A lower bound on the ¹S energy of Hf⁶⁴⁺ from three moments of the distance between electrons

In Hf⁶⁴⁺, N = 8 electrons move around a fixed nucleus of charge Z = 72. In atomic units their nonrelativistic Hamiltonian is H = Σ h_i + Σ 1/r_ij, with h = −½∇² − Z/r and the second sum over the 28 pairs. We bound E, the lowest energy with total spin S = 0, orbital angular momentum L = 0 and even parity, in the continuum and not just in a basis set. H conserves those and the z components of S and L, so we fix them all. States and levels of H always mean those of this sector. Working is shown rounded, but the final bounds have been verified in interval arithmetic from the exact integrals. Bounds on E are rounded outwards, and the windows between them come from the printed numbers. Some other working uses unrounded values, so its last digits may not match, and a number printed as zero may only be small.

Shells and pairs
The levels of h are −Z²/2n², which is −2592 for the K shell (1s) and −648 for the L shell (2s and 2p). Call everything orthogonal to them external, or X. There h ≥ −Z²/18 = −288.0. The lowest occupation of the shells is K²L⁶, with a one-electron energy of −(7/4)Z² = −9072. It has two ¹S terms, from the configurations A = 1s² 2s² 2p⁴ and B = 1s² 2p⁶.

The mean of any function of r₁₂ in a pair state is a combination of the direct and exchange radial integrals F^k and G^k of its k-th Legendre component. For Z = 1 these are:
integral | r₁₂ | 1/r₁₂ | 1/r₁₂²
F⁰(1s,1s) | 35/16 | 5/8 | 2/3
F⁰(1s,2s) | 1007/162 | 17/81 | 0.09007
G⁰(1s,2s) | −896/19683 | 16/729 | 512/10935
F⁰(1s,2p) | 2549/486 | 59/243 | 0.08833
G¹(1s,2p) | −896/2187 | 112/2187 | 256/3645
F⁰(2s,2s) | 2167/256 | 77/512 | 4/105
F⁰(2s,2p) | 2001/256 | 83/512 | 17/420
G¹(2s,2p) | −837/256 | 45/512 | 3/56
F⁰(2p,2p) | 1815/256 | 93/512 | 11/210
F²(2p,2p) | −165/256 | 45/512 | 2/21

They scale as 1/Z, Z and Z². Here are the pair states at Z = 72, with the mean number of pairs that the ¹S terms have in each.
pair | number in A | number in B | integrals | ⟨r₁₂⟩ | ⟨1/r₁₂⟩ | ⟨1/r₁₂²⟩
1s² ¹S | 1 | 1 | F⁰ | 0.03038 | 45.00 | 3456
1s2s ¹S | 1 | 0 | F⁰ + G⁰ | 0.08570 | 16.69 | 709.6
1s2s ³S | 3 | 0 | F⁰ − G⁰ | 0.08697 | 13.53 | 224.2
1s2p ¹P° | 2 | 3 | F⁰ + (1/3)G¹ | 0.07095 | 18.71 | 579.3
1s2p ³P° | 6 | 9 | F⁰ − (1/3)G¹ | 0.07474 | 16.25 | 336.5
2s² ¹S | 1 | 0 | F⁰ | 0.1176 | 10.83 | 197.5
2s2p ¹P° | 2 | 0 | F⁰ + (1/3)G¹ | 0.09342 | 13.78 | 302.4
2s2p ³P° | 6 | 0 | F⁰ − (1/3)G¹ | 0.1237 | 9.562 | 117.3
2p² ¹S | 4/3 | 1 | F⁰ + (2/5)F² | 0.09489 | 15.61 | 469.0
2p² ³P | 3 | 9 | F⁰ − (1/5)F² | 0.1003 | 11.81 | 172.8
2p² ¹D | 5/3 | 5 | F⁰ + (1/25)F² | 0.09811 | 13.33 | 291.3
The pairs 2s² ¹S and 2p² ¹S have the same symmetry. The element between them, −G¹(2s,2p)/√3, is 0.02622 for r₁₂, −3.654 for 1/r₁₂ and −160.3 for 1/r₁₂². That is all that connects A and B.

The upper bound
Summed over the pairs, the repulsion is 45.00 + 16.69 + 3·13.53 + 2·18.71 + 6·16.25 + 10.83 + 2·13.78 + 6·9.562 + (4/3)·15.61 + 3·11.81 + (5/3)·13.33 = 411.5 in A, likewise 436.0 in B, and −3.7 between them. The lower eigenvalue of that matrix is 410.9, so the hydrogenic state has the energy −8661.1. With Z − q in place of Z in its orbitals, it has −(7/4)(Z² − q²) + 5.707(Z − q). That is least at q = 1.63, and gives E ≤ −8665.7. Hydrogenic orbitals with the separate charges 71.6 for 1s, 70.1 for 2s and 68.7 for 2p, made orthogonal in order of n, give E ≤ −8667.8 from A alone.

A first lower bound
Bazley's inequality says that 1/r₁₂ ≥ Π(Π r₁₂ Π)⁻¹Π for any projector Π on pair states. For each pair we may choose Π according to where the other electrons are, since that commutes with everything that acts on the pair. Take Π to project on the KK, KL or LL pair states, whichever makes the number of K electrons 2. The resulting Hamiltonian conserves the occupation of the shells. With two K electrons, each pair within the K and L shells keeps a repulsion of 1/⟨r₁₂⟩. The exception is 2s² ¹S with 2p² ¹S, whose 2 × 2 matrix has to be inverted. That gives them 9.064 and 11.23, with −2.504 between them. All other pairs keep nothing.

In K²L⁶ the repulsion kept is 32.91 + 11.67 + 3·11.50 + 2·14.09 + 6·13.38 + 9.064 + 2·10.70 + 6·8.084 + (4/3)·11.23 + 3·9.974 + (5/3)·10.19 = 328.4 in A, likewise 347.6 in B, and −2.5 between them. The lower eigenvalue of that matrix is 328.1, which gives an energy of −8743.9. In K²L⁵X, the K and L electrons must have spin 1/2. Of such terms, 1s² 2s² 2p³ ²D° keeps the least repulsion, 32.91 + 11.67 + 3·11.50 + (3/2)·14.09 + (9/2)·13.38 + 9.064 + (3/2)·10.70 + (9/2)·8.084 + (3/2)·9.974 + (3/2)·10.19 = 252.2. In the same way, each other occupation that occurs in the sector has a floor under its energy.
occupation | one-electron energy ≥ | lowest term | repulsion kept | floor
K²L⁵X | −8712.0 | 1s² 2s² 2p³ ²D° | 252.2 | −8459.8
K²L⁴X² | −8352.0 | 1s² 2s² 2p² with 1s² 2p⁴ ³P | 187.2 | −8164.8
KL⁷ | −7128.0 | – | 0 | −7128.0
KL⁶X | −6768.0 | – | 0 | −6768.0
KL⁵X² | −6408.0 | – | 0 | −6408.0
L⁸ | −5184.0 | – | 0 | −5184.0
L⁷X | −4824.0 | – | 0 | −4824.0
L⁶X² | −4464.0 | – | 0 | −4464.0
Of the remaining occupations that symmetry doesn't rule out, K²L³X³ has the lowest floor, −7859.6.
Every floor is higher, so E ≥ −8744.0.

Spending the spare energy
The other occupations have energy to spare, and we can trade it for more repulsion in the lowest one. Write V = 1/r₁₂, W = Π(Π r₁₂ Π)⁻¹Π and Q = 1 − Π. Bazley's inequality loses Δ = ΠVΠ − W. For any operator Y, expanding (1 − r₁₂Y)†V(1 − r₁₂Y) ≥ 0 gives V ≥ Y + Y† − Y†r₁₂Y. With Y = (1 − τ)W + τVΠ, that is V ≥ ΠVΠ − (1 − τ)²Δ + τ(QVΠ + ΠVQ). The last term takes the pair out of Π, and we remove it by completing a square with any κ > 0:
V ≥ ΠVΠ − (1 − τ)²Δ − τ²σ²/κ − κQ, where σ² = ΠV²Π − (ΠVΠ)².
The best τ is Δκ/(Δκ + σ²), which recovers τΔ. In return, a pair that is outside Π now attracts with strength κ. We use this only where the other electrons' shells are those of K²L⁶ less a pair in Π, with its own κ and τ for KK, KL and LL pairs, and keep Bazley's inequality elsewhere.

For example, 1s2p ³P° has Δ = 16.25 − 1/0.07474 = 2.87 and σ² = 336.5 − 16.25² = 72.4. For small κ a class of pairs recovers about κΔ²/σ². Summed over the pairs:
pairs | Δ | σ² | Δ²/σ² in A
KK | 12.1 | 1431 | 0.10
KL | 37.6 in A, 39.7 in B | 1447 in A, 1339 in B | 0.98
LL | 33.4 in A, 36.6 in B, −1.15 between | 1019 in A, 1079 in B, −63.7 between | 1.1

Each other occupation pays for every pair whose removal leaves the same shells as removing a pair from K²L⁶. Its spare energy, the height of its floor above −8743.9, has to cover both that payment and the gain in the bound.
occupation | spare energy | payment
K²L⁵X | 284.1 | 2κ_KL + 5κ_LL
K²L⁴X² | 579.1 | κ_LL
KL⁷ | 1616 | 7κ_KK + 21κ_KL
KL⁶X | 1976 | κ_KK + 6κ_KL
KL⁵X² | 2336 | κ_KL
L⁸ | 3560 | 28κ_KK
L⁷X | 3920 | 7κ_KK
L⁶X² | 4280 | κ_KK

The occupation with the least to spare for each payment is K²L⁵X. A unit of its spare energy buys at first 0.98/2 = 0.49 from KL pairs or 1.1/5 = 0.22 from LL pairs. It pays nothing for KK pairs, so only the other occupations limit κ_KK. We optimize the prices in several forms, to two digits, and note which occupation has the least left over.
form | κ_KK | κ_KL | κ_LL | least left over | gain
all equal | 35 | 35 | 35 | K²L⁵X | 38.5
only KK pairs | 120 | 0 | 0 | L⁸ | 6.1
only KK and KL pairs | 50 | 59 | 0 | KL⁷ | 26.4
only KK and LL pairs | 120 | 0 | 51 | K²L⁵X | 26.9
all free | 89 | 45 | 30 | K²L⁵X | 42.0

The proof
KK pairs: σ²/κ is 1431/89 = 16.1, so take τ = 0.43 ≈ 12.1/(12.1 + 16.1). The loss is 0.57²·12.1 + 0.43²·16.1 = 6.90.
KL pairs: σ²/κ is 1447/45 = 32.2, so take τ = 0.54 ≈ 37.6/(37.6 + 32.2). The loss is 0.46²·37.6 + 0.54²·32.2 = 17.3 in A, 17.1 in B.
LL pairs: σ²/κ is 1019/30 = 34.0, so take τ = 0.50 ≈ 33.4/(33.4 + 34.0). The loss is 0.50²·33.4 + 0.50²·34.0 = 16.8 in A, 18.1 in B, −0.819 between.
So K²L⁶ keeps a repulsion of 370.4 in A, 393.9 in B and −2.8 between them, with the lower eigenvalue 370.1, for an energy of −8701.9. After paying, the lowest other floors are −8459.8 − 2·45 − 5·30 = −8699.8 for K²L⁵X, −7128.0 − 7·89 − 21·45 = −8696.0 for KL⁷ and −8164.8 − 30 = −8194.8 for K²L⁴X².

Result
−8702.0 ≤ E ≤ −8667.8. The window of 34.2 is 8.3% of the hydrogenic state's repulsion, where Bazley's inequality alone left 76.2.